Two-electron density-matrix bounds for the penta-2,4-dieniminium ion (C₅H₈N⁺), (8e, 8o)

The model geometry is planar Cs, with these bond lengths in Å: C1–C2 1.34; C2–C3 1.42; C3–C4 1.37; C4–C5 1.40; C5–N 1.30; C1–H1 1.08; C1–H2 1.08; C2–H3 1.08; C3–H4 1.08; C4–H5 1.08; C5–H6 1.09; N–H7 1.01; N–H8 1.01. Angles: C4–C3–C2 124°, C1–C2–C3 122°, C5–C4–C3 122°, N–C5–C4 124°, H4–C3–C2 117°, H3–C2–C3 118°, H5–C4–C3 119°, H1–C1–C2 122°, H2–C1–C2 122°, H6–C5–C4 119°, H7–N–C5 121°, H8–N–C5 122°. Dihedrals: C4–C3–C2–C1 180°, C5–C4–C3–C2 180°, N–C5–C4–C3 180°, H1–C1–C2–C3 180°, H7–N–C5–C4 0°. H is the Coulomb Hamiltonian of 8 electrons in the 8 natural orbitals of a ¹A′ CASSCF/6-31G solution, with 18 inner orbitals (18 a′) kept full. This finite model is defined by its integrals in double precision, and its lower bounds say nothing about the continuum.

Orbitals (Cs labels; main atomic weights):
1 (a′): σ(N–H7); N 2p 50%, H7 1s 34%
2 (a″): π(C4–C5, C5–N); N 2p 50%, C5 2p 34%
3 (a″): π(C–C); C3 2p 32%, C2 2p 25%, C4 2p 18%
4 (a″): π(C1–C2); C2/C4 2p 51%, C1 2p 33%
5 (a″): mixed π; C1 2p 43%, C3 2p 20%, C2 2p 15%
6 (a″): π*(C1–C2, C2–C3); C2 2p 32%, C3 2p 32%, C1 2p 12%
7 (a″): π*(C4–C5, C5–N); C5 2p 40%, C4 2p 25%, non-valence 11%
8 (a′): σ*(N–H7); H7 1s 60%, N 2p 22%

The determinant Φ with occupations |22220000⟩ lies at −248.1014 hartree. E is H's lowest singlet eigenvalue, in millihartree (mEh) from there, and −E will be called the correlation energy. How closely does each positivity condition bound E, and what does it forbid?

Energy bounds are rounded outwards (lower ones down, upper ones up). The gaps and percentages that follow come from the printed numbers, and are rounded down where marked ≥.

⟨H⟩ is linear in the one- and two-electron density matrices (the moments), so its minimum under conditions that every state obeys is a lower bound, here certified in interval arithmetic. The minimizing moments are called the optimum. With annihilators a, occupations n = a†a and their total N, ⟨B†B⟩ ≥ 0 for any linear combination B of monomials aa (D), a†a† (Q) or a†a (G). For aaa (T1) or a†aa (T2), the three-electron terms cancel in ⟨B†B + BB†⟩ ≥ 0. The moments are spin-invariant, and obey the sum rules ⟨X(N − 8)⟩ = ⟨XS_z⟩ = 0 for X = 1 or a†a. So the 8 electrons form 10 singlet and 18 triplet pairs, as do the 8 holes. The 616 distinct moments fill blocks of these sizes.
operators | A′ | A″
D, Q, spin 0 | 24 | 12
D, Q, spin 1 | 16 | 12
G, spin 0 | 40 | 24
G, spin 1 | 40 | 24
T1, spin 1/2 | 74 | 94
T1, spin 3/2 | 30 | 26
T2, spin 1/2 | 224 | 288
T2, spin 3/2 | 104 | 120

H couples Φ by V = 83 mEh to a function with occupations |22202000⟩ that lies Δ = 462 above it, so those two alone reach about Δ/2 − √(V² + Δ²/4) = −14. Full CI (924 ¹A′ functions) gives a state Ψ with the leading weights |22220000⟩ 0.887, |22202000⟩ 0.032, |22111100⟩ 0.024, |02220002⟩ 0.0066, |22022000⟩ 0.0058, |22020200⟩ 0.0050 and occupations 1.980, 1.963, 1.934, 1.887, 0.121, 0.058, 0.036, 0.020. Ψ proves E ≤ −101.5326 and is numerically exact, so a lower bound's gap to that is its own slack. Among cheaper upper bounds, CISD (87 functions) gives −94.0, CISDT (299 functions) gives −94.7 and CISDTQ (625 functions) gives −101.32.

In the ladder, Pauli caps each spin orbital at one electron. An eigenvalue is the least value of a condition's mean square over B with coefficients of norm 1, and the last column has those below −10⁻⁵ of the next two conditions, at each optimum.
conditions | E ≥ | gap | gap over −E | seconds | eigenvalues
D | −5184 | 5082.4674 | 5006% | 0.3 | Q −3.0, G −12
D+Pauli | −4022 | 3920.4674 | 3861% | 0.2 | Q −1.0, G −6.0
DQ | −1179 | 1077.4674 | 1061% | 0.2 | G −3.0, T1 −0.50
DG | −115.90 | 14.3674 | 14% | 0.3 | Q −0.028, T1 −0.029
DQG | −111.74 | 10.2074 | 10% | 0.4 | T1 −0.011, T2 −0.018
DQG+T1 | −103.160 | 1.6274 | 1.6% | 1.3 | T2 −0.0030
DQG+T2 | −101.7065 | 0.1739 | 0.17% | 7.2 | T1 −0.00006
DQG+T1+T2 | −101.6949 | 0.1623 | 0.16% | 5.9 | –

D alone lets orbital 1 [σ(N–H7)] hold 3.73 electrons, and Pauli closes 23% of the D gap.

The D+Pauli optimum violates Q, for example on orbital 1 [σ(N–H7)]. For B = a†₁↑a†₁↓, B†B = (1−n₁↑)(1−n₁↓) = 1 − n₁↑ − n₁↓ + n₁↑n₁↓ has the mean 0.008 in Ψ, but −0.879 in that optimum. In all, Q closes 73% of the D+Pauli gap. Imposing this inequality alone gives E ≥ −3463, or 20% of the gain from Q.

The DQ optimum violates G, for example on orbitals 5 [mixed π], 7 [π*(C4–C5, C5–N)] and 8 [σ*(N–H7)]. Take B₁ = a†₈↑a₇↓ and B₂ = a†₈↑a₅↓.
rounded mean of | Ψ | DQ
B₁†B₁ = n₇↓(1−n₈↑) = n₇↓ − n₇↓n₈↑ | 0.017 | −0.100
B₂†B₂ = n₅↓(1−n₈↑) = n₅↓ − n₅↓n₈↑ | 0.060 | −0.153
B₁†B₂ = (1 − n₈↑)a†₇↓a₅↓ | 0.001 | −0.626
The last column's −0.153 for B₂ is already impossible, and the cross term makes it worse. For B = B₁ + B₂, ⟨B†B⟩ = −0.100 − 0.153 − 2×0.626 = −1.505, against 0.079 in Ψ. In all, G closes 99.1% of the DQ gap. Imposing this 2×2 block alone gains next to nothing. All of G on these 3 orbitals gives E ≥ −1177, or 0.2% of the gain from G.

The DG optimum violates Q, for example on orbitals 3 [π(C–C)], 4 [π(C1–C2)], 5 [mixed π] and 6 [π*(C1–C2, C2–C3)]. Take B₁ = a†₆↑a†₆↓, B₂ = a†₅↑a†₅↓, B₃ = a†₄↑a†₄↓ and B₄ = a†₃↑a†₃↓.
rounded mean of | Ψ | DG
B₁†B₁ = (1−n₆↑)(1−n₆↓) = 1 − n₆↑ − n₆↓ + n₆↑n₆↓ | 0.953 | 0.952
B₂†B₂ = (1−n₅↑)(1−n₅↓) = 1 − n₅↑ − n₅↓ + n₅↑n₅↓ | 0.921 | 0.919
B₃†B₃ = (1−n₄↑)(1−n₄↓) = 1 − n₄↑ − n₄↓ + n₄↑n₄↓ | 0.039 | 0.051
B₄†B₄ = (1−n₃↑)(1−n₃↓) = 1 − n₃↑ − n₃↓ + n₃↑n₃↓ | 0.015 | 0.027
B₁†B₂ = a₆↓a₆↑a†₅↑a†₅↓ = a†₅↑a†₅↓a₆↓a₆↑ | 0.016 | 0.025
B₁†B₃ = a₆↓a₆↑a†₄↑a†₄↓ = a†₄↑a†₄↓a₆↓a₆↑ | −0.054 | −0.065
B₁†B₄ = a₆↓a₆↑a†₃↑a†₃↓ = a†₃↑a†₃↓a₆↓a₆↑ | −0.074 | −0.105
B₂†B₃ = a₅↓a₅↑a†₄↑a†₄↓ = a†₄↑a†₄↓a₅↓a₅↑ | −0.176 | −0.197
B₂†B₄ = a₅↓a₅↑a†₃↑a†₃↓ = a†₃↑a†₃↓a₅↓a₅↑ | −0.076 | −0.093
B₃†B₄ = a₄↓a₄↑a†₃↑a†₃↓ = a†₃↑a†₃↓a₄↓a₄↑ | 0.018 | 0.005
For B = B₁ + B₂ + 4B₃ + 4B₄, the last column gives ⟨B†B⟩ = 0.952 + 0.919 + 16×0.051 + 16×0.027 + 2×0.025 − 8×0.065 − 8×0.105 − 8×0.197 − 8×0.093 + 32×0.005 = −0.351, against 0.306 in Ψ. In all, Q closes 29% of the DG gap. Imposing this 4×4 block alone gives E ≥ −115.78, or 2.9% of the gain from Q. All of Q on these 4 orbitals gives E ≥ −115.32, or 14% of that gain.

The DQG optimum violates T1, for example on orbitals 3 [π(C–C)], 4 [π(C1–C2)], 5 [mixed π] and 6 [π*(C1–C2, C2–C3)]. Take B₁ = a₆↑a₅↑a₄↑ and B₂ = a₆↑a₅↑a₃↑ (braces are anticommutators).
rounded mean of | Ψ | DQG
{B₁†, B₁} = n₄↑n₅↑n₆↑ + (1−n₄↑)(1−n₅↑)(1−n₆↑) = 1 − n₄↑ − n₅↑ − n₆↑ + n₄↑n₅↑ + n₄↑n₆↑ + n₅↑n₆↑ | 0.0037 | 0.0023
{B₂†, B₂} = n₃↑n₅↑n₆↑ + (1−n₃↑)(1−n₅↑)(1−n₆↑) | 0.0047 | −0.0001
{B₁†, B₂} = [n₅↑n₆↑ − (1−n₅↑)(1−n₆↑)]a†₄↑a₃↑ = −(1 − n₅↑ − n₆↑)a†₄↑a₃↑ | −0.0036 | −0.0048
The last column's −0.0001 for B₂ is already impossible, and the cross term makes it worse. For B = B₁ + B₂, ⟨B†B + BB†⟩ = 0.0023 − 0.0001 − 2×0.0048 = −0.0074, against 0.0012 in Ψ. In all, T1 closes 84% of the DQG gap. Imposing this 2×2 block alone gives E ≥ −111.49, or 2.9% of the gain from T1. All of T1 on these 4 orbitals gives E ≥ −110.65, or 13% of that gain.

The DQG optimum violates T2, for example on orbitals 1 [σ(N–H7)], 5 [mixed π] and 8 [σ*(N–H7)]. For B = a†₅↓a₈↑a₁↑, {B†, B} = n₁↑(1−n₅↓)n₈↑ + (1−n₁↑)n₅↓(1−n₈↑) = n₅↓ − n₁↑n₅↓ + n₁↑n₈↑ − n₅↓n₈↑ has the mean 0.0004 in Ψ, but −0.0017 in that optimum. In all, T2 closes 98% of the DQG gap. Imposing this inequality alone gives E ≥ −111.70, or 0.4% of the gain from T2. All of T2 on these 3 orbitals gives E ≥ −111.68, or 0.6% of that gain.

T2 closes 90% of the DQG+T1 gap. Its eigenvalue −0.0030 at that optimum belongs to B = 0.52 n₈↑a₁↑ + 0.41 n₈↓a₁↑ − 0.29 n₁↓a₁↑ + 0.19 a†₅↑a₆↑a₁↑ + 0.18 a†₃↓a₄↓a₁↑ + …

The optima's moments, here and above, are uncertified. In this selection, n with no arrow counts both spins, and S is an orbital's spin.
rounded mean of | Ψ | DQG+T1+T2 | DQG+T1 | DQG | DQ
n₁ | 1.980 | 1.980 | 1.979 | 1.978 | 1.000
n₂ | 1.963 | 1.963 | 1.962 | 1.957 | 1.000
n₃ | 1.934 | 1.934 | 1.933 | 1.926 | 1.000
n₄ | 1.887 | 1.887 | 1.884 | 1.874 | 1.000
n₅ | 0.121 | 0.122 | 0.124 | 0.133 | 1.000
n₆ | 0.058 | 0.058 | 0.059 | 0.066 | 1.000
n₇ | 0.036 | 0.036 | 0.037 | 0.044 | 1.000
n₈ | 0.020 | 0.020 | 0.021 | 0.022 | 1.000
a†₅↑a†₅↓a₄↓a₄↑ | −0.176 | −0.176 | −0.178 | −0.187 | 0.104
a†₈↑a†₈↓a₁↓a₁↑ | −0.086 | −0.086 | −0.087 | −0.091 | 0.000
a†₅↑a†₅↓a₃↓a₃↑ | −0.076 | −0.076 | −0.074 | −0.082 | −0.238
S₃·S₄ | −0.019 | −0.019 | −0.018 | −0.011 | 0.085
S₅·S₆ | −0.018 | −0.018 | −0.018 | −0.012 | −0.051

So −101.6949 ≤ E ≤ −101.5326. CISD provably holds at least 94.0/111.74 ≥ 84.1% of the correlation energy by DQG, and 94.0/101.6949 ≥ 92.4% by DQG+T1+T2.